Young-diagram inequalities for an SU(3) strip with four sites, one triangle and one hexagon per cell

For each n ∈ ℤ, the sites aₙ, bₙ, cₙ and dₙ have three states (colours), P swaps two sites, and

H = Σₙ [P(aₙ, bₙ) + P(bₙ, dₙ) + P(aₙ, dₙ) + P(bₙ, cₙ) + P(cₙ, aₙ₊₁) + P(dₙ, cₙ₊₁)].

Bound the ground-state energy per cell, e, in exact rationals.

Bounds and percentage ranges are rounded outwards (lower ends down, upper ends up), but values after ≈ are rounded to the nearest. The gap and percentages come from the printed bounds.

Averaged over n, let x = ⟨P(aₙ, bₙ) + P(bₙ, dₙ)⟩/2, y = ⟨P(aₙ, dₙ)⟩, z = ⟨P(bₙ, cₙ)⟩ and u = ⟨P(cₙ, aₙ₊₁) + P(dₙ, cₙ₊₁)⟩/2, so that e = 2x + y + z + 2u. A block here is two groups of sites, with one coupling inside each and one between them. The sum P(A) of all swaps in a group equals Σ(column − row) over the boxes of its Young diagram, which has at most three rows and is written by row lengths. The swaps across are P(A; B) = P(A ∪ B) − P(A) − P(B), and α⊗β → γ gives the diagrams of A, B and A ∪ B. A block's lowest level, averaged over its images under the lattice's symmetries, is a linear inequality on the means, and a linear program combines these.

Single bonds give x ≥ −1, y ≥ −1, z ≥ −1 and u ≥ −1, so e ≥ −2 − 1 − 1 − 2 = −6. Such blocks of three gain nothing in x, y, z and u alone.

Blocks of four sites:
- P(c₁, b₂, d₂; a₂) is least for [21]⊗[1] → [211], at −2 − 0 = −2, so x + y + u ≥ −2 (the last optimum had −3).
- P(a₁, c₁, d₁; b₁) is least for [21]⊗[1] → [211], at −2 − 0 = −2, so 2x + z ≥ −2 (was −3).
- P(d₁, b₂, a₃; c₂) is least for [21]⊗[1] → [211], at −2 − 0 = −2, so z + 2u ≥ −2 (was −3).
Then e = (x + y + u) + (1/2)(2x + z) + (1/2)(z + 2u) ≥ −2 − 1 − 1 = −4. An optimal point is x = −1/2, y = −1, z = −1, u = −1/2. Such blocks of five or six gain nothing in x, y, z and u alone.

Bring in the uncoupled p = ⟨P(aₙ, cₙ) + P(cₙ, dₙ)⟩/2, q = ⟨P(bₙ, cₙ₊₁) + P(cₙ, bₙ₊₁)⟩/2 and r = ⟨P(aₙ, cₙ₊₁) + P(cₙ, dₙ₊₁)⟩/2, which must cancel in the end:
- 3P(a₂, b₂, d₂; c₁, c₂) + 5P(a₂, b₂, d₂) is least for [111]⊗[11] → [221], at 3(−2 + 3 + 1) + 5×(−3) = −9, tied with [111]⊗[2] → [311] and [21]⊗[2] → [221], so 10x + 5y + 3z + 3u + 6p + 3q + 3r ≥ −9.
- P(c₁, a₂, b₂, d₂) is least in [211], at −1 − 2 + 1 = −2, so 2x + y + u + q + r ≥ −2.
- 2P(a₁, c₁; b₁) − P(a₁, c₁) is least for [11]⊗[1] → [111], at 2(−3 + 1) − (−1) = −3, tied with [2]⊗[1] → [21], so 2x + 2z − p ≥ −3.
- 2P(c₁, b₂; a₂) − P(c₁, b₂) is least for [11]⊗[1] → [111], at 2(−3 + 1) − (−1) = −3, tied with [2]⊗[1] → [21], so 2x + 2u − q ≥ −3.
- 2P(c₁, d₂; a₂) − P(c₁, d₂) is least for [11]⊗[1] → [111], at 2(−3 + 1) − (−1) = −3, tied with [2]⊗[1] → [21], so 2y + 2u − r ≥ −3.
Then e = (1/20)(10x + 5y + 3z + 3u + 6p + 3q + 3r) + (3/20)(2x + y + u + q + r) + (3/10)(2x + 2z − p) + (3/10)(2x + 2u − q) + (3/10)(2y + 2u − r) + (1/4)(z + 2u) ≥ −9/20 − 3/10 − 9/10 − 9/10 − 9/10 − 1/2 = −79/20 = −3.95. An optimal point is x = −103/160, y = −53/80, z = −5/8, u = −11/16, p = 37/80, q = 27/80, r = 3/10.

All two-group blocks of up to six among seven consecutive sites (ordered a₁, b₁, c₁, d₁, a₂, …), with 16 unknowns, stay at −79/20. The uncoupled p, q and r were picked with hindsight, by trying subsets of the means in this program's certificate.

From above, take products of antisymmetrized blocks. A swap is −1 inside one, and between blocks its mean is the chance of equal colours. Periods of 1, 2 and 3 cells were searched.
- Single sites, repeated every two cells: give colour 1 to a₁, c₁, b₂, colour 2 to b₁, a₂, c₂ and colour 3 to d₁, d₂. Then x = 0, y = 0, z = 0 and u = 0, so e ≤ 0.
- Pairs, repeated every three cells: antisymmetrize a₁b₁ in colours {1, 2}, c₁a₂ in colours {1, 3}, b₂c₂ in colours {1, 2}, d₂c₃ in colours {2, 3} and a₃b₃ in colours {1, 3}; give colour 2 to d₃ and colour 3 to d₁. Then x = (−2×1 + 2×1/4 + 2×0)/6 = −1/4, y = (2×0 + 1/4)/3 = 1/12, z = (2×1/4 − 1)/3 = −1/6 and u = (−2×1 + 2×1/4 + 2×0)/6 = −1/4, so e ≤ −13/12 ≈ −1.0833.
- Up to three sites, repeated every three cells: antisymmetrize a₁b₁d₁ in a singlet, c₁a₂ in colours {1, 2}, b₂c₂ in colours {1, 3}, d₂c₃ in colours {2, 3} and a₃b₃d₃ in a singlet. Then x = (−4×1 + 2×1/4)/6 = −7/12, y = (−2×1 + 1/4)/3 = −7/12, z = (2×1/3 − 1)/3 = −1/9 and u = (−2×1 + 4×1/3)/6 = −1/9, so e ≤ −25/12 ≈ −2.0833.

Numerically, weighted clusters of 9 sites certify e ≥ −3.347 (0.5 s for the best cluster tried), and a matrix-product state of bond dimension 32 certifies e ≤ −3.066 (5 s). The gap between the rational bounds −79/20 and −25/12 is 1.87, about 37% of the best upper bound's depth below the infinite-temperature energy of 2. By the numerical bounds, the rational lower bound's own error is 32 to 48% of that gap.

The matrix-product state has x = −0.694, y = −0.759, z = −0.349, u = −0.285, p = 0.457, q = 0.539 and r = 0.378 (uncertified). Its excess over −79/20, which includes its own error, is the sum of each inequality's slack times its multiplier:

inequality | slack | multiplier | product
10x + 5y + 3z + 3u + 6p + 3q + 3r ≥ −9 | 1.856 | 1/20 | 0.093
2x + y + u + q + r ≥ −2 | 0.485 | 3/20 | 0.073
2x + 2z − p ≥ −3 | 0.457 | 3/10 | 0.137
2x + 2u − q ≥ −3 | 0.503 | 3/10 | 0.151
2y + 2u − r ≥ −3 | 0.534 | 3/10 | 0.160
z + 2u ≥ −2 | 1.081 | 1/4 | 0.270

These products, from the rounded means, add up to 0.884.

With coupling J on the u bonds, e = 2x + y + z + 2Ju. Keep to coupled pairs. Other blocks then matter too:
- 2P(a₁, d₁; b₁) − P(a₁, d₁) is least for [11]⊗[1] → [111], at 2(−3 + 1) − (−1) = −3, tied with [2]⊗[1] → [21], so 4x − y ≥ −3.

J | optimal x, y, z, u | e ≥
0 to 1 | −1/2, −1, −1, −1/2 | −3 − J
1 to 8/5 | −5/6, −1/3, −1/3, −5/6 | −7/3 − (5/3)J
8/5 to 4 | −4/5, −1/5, 0, −1 | −9/5 − 2J